Testing a trial state with one node for a sech-type well in three-dimensional hyperbolic space

(a) A particle in three-dimensional hyperbolic space of curvature −1 has H = −∇² + V with V = −6 sech²r − 20 sech⁴r − 2 sech⁶r (ħ²/2m = 1), where r is the distance from a fixed point. E₀ < E₁ < … are its levels among radial states. Here ∇²ψ = ψ″ + 2ψ′ coth r, with weight sinh²r. Put y = sech²r ∈ (0, 1], so that y′ = −2y tanh r, tanh²r = 1 − y and V = −6y − 20y² − 2y³. The state ψ = (y − 3/4)φ with φ = sech⁵r has as many nodes as the eigenfunction of E₁, and mean energy C. Prove or refute the claim E₁ ≤ C.
(b) As in (a), with V = −10 sech²r − 20 sech⁴r − 2 sech⁶r (which becomes −10y − 20y² − 2y³) and φ = sech⁶r.

Bounds are rounded outwards (lower ones down, upper ones up), and C is rounded towards E₁. Gaps and percentages come from the rounded numbers as printed.

(a) The variational principle covers the trial state only if it is orthogonal to the exact lowest state. Here ψ′/φ = (15/4 − 7y) tanh r. Averaging over the normalized φ², ⟨yⁿ⁺¹⟩/⟨yⁿ⟩ = 2(n + 4)/(2n + 11), so ⟨y⟩ = 8/11, ⟨y²⟩ = 80/143, ⟨y³⟩ = 64/143, ⟨y⁴⟩ = 896/2431 and ⟨y⁵⟩ = 14336/46189. Then
  norm = ⟨9/16 − 3y/2 + y²⟩ = 9/16 − 12/11 + 80/143 = 71/2288
  kinetic = ⟨225/16 − 1065y/16 + 203y²/2 − 49y³⟩ = 225/16 − 1065/22 + 8120/143 − 3136/143 = 1159/2288
  potential = ⟨−27y/8 − 9y²/4 + 183y³/8 − 17y⁴ − 2y⁵⟩ = −27/11 − 180/143 + 1464/143 − 896/143 − 28672/46189 = −16721/46189
so C = (1159/2288 − 16721/46189)/(71/2288) > 4.657.

Let ξ = P exp(−∫W dr) have one node. States that vanish at ξ's node form a subspace of codimension one, on which Barta's argument works on each side, so E₁ ≥ inf U with U = Hξ/ξ = V + div W − W² + (2WP′ − ∇²P)/P and div W = W′ + 2W coth r. W is chosen to cancel the pole, and primes mean d/dr. Take P = y − 2/3 and W = (71/45 + 32y/15) tanh r. Then
  2WP′ − ∇²P = −284y/45 + 34y²/9 + 128y³/15 = (142y/15 + 128y²/15)(y − 2/3)
  V + div W − W² = 1349/2025 − 17546y/2025 − 7708y²/675 + 574y³/225
  U = 1349/2025 + 1624y/2025 − 1948y²/675 + 574y³/225
  U − 13/20 = (574/225)y(y − 487/861)² + (131/8100 − 110y/7749) ≥ 0
so E₁ ≥ 13/20 = 0.65.

A second Ritz value is always an upper bound. Take φ = sech²r and the orthogonal χ = (y − 2/5)φ. Matrix elements are taken as (g, Hh) = ∫(g′h′ + Vgh). Averaging over the normalized φ², ⟨yⁿ⁺¹⟩/⟨yⁿ⟩ = 2(n + 1)/(2n + 5), so ⟨y⟩ = 2/5, ⟨y²⟩ = 8/35, ⟨y³⟩ = 16/105, ⟨y⁴⟩ = 128/1155 and ⟨y⁵⟩ = 256/3003. Then
  (φ, Hφ) = ⟨4 − 10y − 20y² − 2y³⟩ = 4 − 4 − 32/7 − 32/105 = −512/105
  (φ, Hχ) = ⟨−8/5 + 12y − 6y² − 96y³/5 − 2y⁴⟩ = −8/5 + 24/5 − 48/35 − 512/175 − 256/1155 = −1088/825
  (χ, Hχ) = ⟨16/25 − 8y + 24y² − 158y³/25 − 92y⁴/5 − 2y⁵⟩ = 16/25 − 16/5 + 192/35 − 2528/2625 − 11776/5775 − 512/3003 = −92704/375375
  ‖χ‖² = ⟨4/25 − 4y/5 + y²⟩ = 4/25 − 8/25 + 8/35 = 12/175
The Ritz values solve (E + 512/105)(E + 23176/6435) = 2071552/81675, so E₀ ≤ −38188/9009 − √((28708/45045)² + 2071552/81675) < −9.315 and E₁ ≤ −38188/9009 + √((28708/45045)² + 2071552/81675) < 0.838. That is less than C, so the claim is true here.

So 0.650 ≤ E₁ ≤ 0.838, a gap of 1.8% of the spacing E₁ − E₀ (10.4). Numerically (uncertified) E₁ ≈ 0.7146. On the same scale the lower bound misses it by 0.62%, and the upper by 1.2%.

(b) Here ψ′/φ = (9/2 − 8y) tanh r. Averaging over the normalized φ², ⟨yⁿ⁺¹⟩/⟨yⁿ⟩ = 2(n + 5)/(2n + 13), so ⟨y⟩ = 10/13, ⟨y²⟩ = 8/13, ⟨y³⟩ = 112/221, ⟨y⁴⟩ = 1792/4199 and ⟨y⁵⟩ = 1536/4199. Then
  norm = ⟨9/16 − 3y/2 + y²⟩ = 9/16 − 15/13 + 8/13 = 5/208
  kinetic = ⟨81/4 − 369y/4 + 136y² − 64y³⟩ = 81/4 − 1845/26 + 1088/13 − 7168/221 = 483/884
  potential = ⟨−45y/8 + 15y²/4 + 151y³/8 − 17y⁴ − 2y⁵⟩ = −225/52 + 30/13 + 2114/221 − 1792/247 − 3072/4199 = −435/988
so C = (483/884 − 435/988)/(5/208) = 7128/1615 > 4.413.

Take P = y − 7/10 and W = (637/300 + 59y/30) tanh r. Then
  2WP′ − ∇²P = −637y/75 + 497y²/75 + 118y³/15 = (182y/15 + 118y²/15)(y − 7/10)
  V + div W − W² = −23569/90000 − 117199y/10000 − 1202y²/125 + 1681y³/900
  U = −23569/90000 + 12403y/30000 − 656y²/375 + 1681y³/900
  U + 4/15 = (1681/900)y(y − 96/205)² + 431/90000 + 23y/6000 ≥ 0
so E₁ ≥ −4/15 > −0.267.

Take φ = (sech r)^(5/2) and the orthogonal χ = (y − 1/2)φ. Averaging over the normalized φ², ⟨yⁿ⁺¹⟩/⟨yⁿ⟩ = (2n + 3)/(2(n + 3)), so ⟨y⟩ = 1/2, ⟨y²⟩ = 5/16, ⟨y³⟩ = 7/32, ⟨y⁴⟩ = 21/128 and ⟨y⁵⟩ = 33/256. Then
  (φ, Hφ) = ⟨25/4 − 65y/4 − 20y² − 2y³⟩ = 25/4 − 65/8 − 25/4 − 7/16 = −137/16
  (φ, Hχ) = ⟨−25/8 + 155y/8 − 45y²/4 − 19y³ − 2y⁴⟩ = −25/8 + 155/16 − 225/64 − 133/32 − 21/64 = −23/16
  (χ, Hχ) = ⟨25/16 − 245y/16 + 73y²/2 − 43y³/4 − 18y⁴ − 2y⁵⟩ = 25/16 − 245/32 + 365/32 − 301/128 − 189/64 − 33/128 = −1/4
  ‖χ‖² = ⟨1/4 − y + y²⟩ = 1/4 − 1/2 + 5/16 = 1/16
The Ritz values solve (E + 137/16)(E + 4) = 529/16, so E₀ ≤ −201/32 − √((73/32)² + 529/16) < −12.467 and E₁ ≤ −201/32 + √((73/32)² + 529/16) < −0.095. That is less than C, so the claim is true here.

So −0.267 ≤ E₁ ≤ −0.095, a gap of 1.4% of the spacing E₁ − E₀ (12.5). Numerically (uncertified) E₁ ≈ −0.2107. On the same scale the lower bound misses it by 0.45%, and the upper by 0.93%.